Three spinless fermions in a double well, in one dimension

Three spinless fermions (ħ = m = 1) move in the continuum on the whole line, in the potential v(x) = −6 exp(−(x + 1)²) − 6 exp(−(x − 1)²). They have the Gaussian repulsion w(r) = 0.5 exp(−4r²). E is the lowest level, and E′ the second level.

Bounds, including those on v, orbital energies and Onsager's cost, are rounded outwards (lower ones down, upper ones up). Gaps come from the printed numbers.

Cutting the line at ±12 with Neumann conditions can only lower E, and v ≥ −0.001 outside. With one, two or three particles out there, their repulsion dropped and the rest bounded as below, the energy is at least −9.558 − 0.001 = −9.559, −5.064 − 2 × 0.001 = −5.066 or −3 × 0.001 = −0.003. So a lower bound for |x| < 12 holds on the whole line, up to −9.559.

Inside the cuts, orbitals 1 to 5 have energies of at least −5.064, −4.503, −2.710, −1.385, −0.224. Dropping w gives E ≥ −5.064 − 4.503 − 2.710 = −12.277.

Onsager: w is positive definite, so the three particles with countercharges 0.7 and 0.7 at −1 and 1 have energy ≥ 0, self-terms included. In place of their repulsion, v gains 0.7w(|x + 1|) + 0.7w(|x − 1|), at a cost of ½(3 + 0.7² + 0.7²)w(0) + 0.49w(2) ≤ 0.996. The new levels inside the cuts give E ≥ −4.879 − 4.270 − 2.604 − 0.996 = −12.749, worse than dropping w.

A preliminary trial state gives E ≤ −12.19. Bazley's inequality w ≥ P[P(w + c)⁻¹P]⁻¹P − c holds for any projection P and shift c > 0. If P keeps the orbital products with energy under the cutoff −12.19 + 3c, all others stay at or above −12.19, and a finite matrix gives the bound. Projected singly, the pairs in the orbitals (1,2,3), even or odd under exchange, would trade means for harmonic means:
pair | number | ⟨w⟩ | 1/⟨1/(w + 0.7)⟩ − 0.7
(1,2) odd | 1 | 0.118 − 0.108 ≈ 0.010 | 0.008
(1,3) odd | 1 | 0.098 − 0.068 ≈ 0.030 | 0.025
(2,3) odd | 1 | 0.088 − 0.050 ≈ 0.038 | 0.030
First order is about −12.277 + 0.010 + 0.030 + 0.038 ≈ −12.199. The cutoff −10.09 keeps two states and gives −12.213. The best trial state's main configurations in the first eight orbitals have these uncertified weights.
orbitals | energy | in that matrix's lowest state | in the best trial state
(1,2,3) | −5.064 − 4.503 − 2.710 = −12.277 | 1.0000 | 0.9998
all others | – | under 0.0005 | 0.0002

Rayleigh–Ritz with walls at ±12 gives upper bounds, and gaps are relative to w's effect, 0.0769.
c | cutoff | Neumann states | lower | upper | gap | time
0.7 | −10.09 | 2 | −12.213 | −12.198 | 20% | 50 ms
1 | −9.19 | 9 | −12.2087 | −12.1991 | 12% | 50 ms
2 | −6.19 | 50 | −12.2037 | −12.1996 | 5.3% | 90 ms
3 | −3.19 | 236 | −12.2020 | −12.1998 | 2.9% | 0.18 s
5 | 2.81 | 1509 | −12.20085 | −12.20007 | 1.0% | 1.8 s
With fewer states, Neumann cuts at ±2 give −12.808 inside and −12.007 outside, and walls there give −11.492. Neumann cuts at ±3 give −12.211 inside and −9.669 outside, and walls there give −12.190. Altogether −12.20085 ≤ E ≤ −12.20007.

The same method encloses the other states.
state | bound without w (inside the cuts) | main orbitals and weight | lower | upper | minus E
second level | −10.952 | (1,2,4), over 99% | −10.8827 | −10.8806 | [1.31737, 1.32025]
third level | −9.791 | (1,2,5), over 99% | −9.7472 | −9.7459 | [2.45287, 2.45495]

Other repulsions give:
w | E | E′ − E
0.05 exp(−4r²) | [−12.26856, −12.26853] | [1.32390, 1.32396]
0.125 exp(−4r²) | [−12.25714, −12.25698] | [1.32302, 1.32332]
0.25 exp(−4r²) | [−12.23841, −12.23782] | [1.32132, 1.32245]
0.75 exp(−4r²) | [−12.1669, −12.1622] | [1.3120, 1.3210]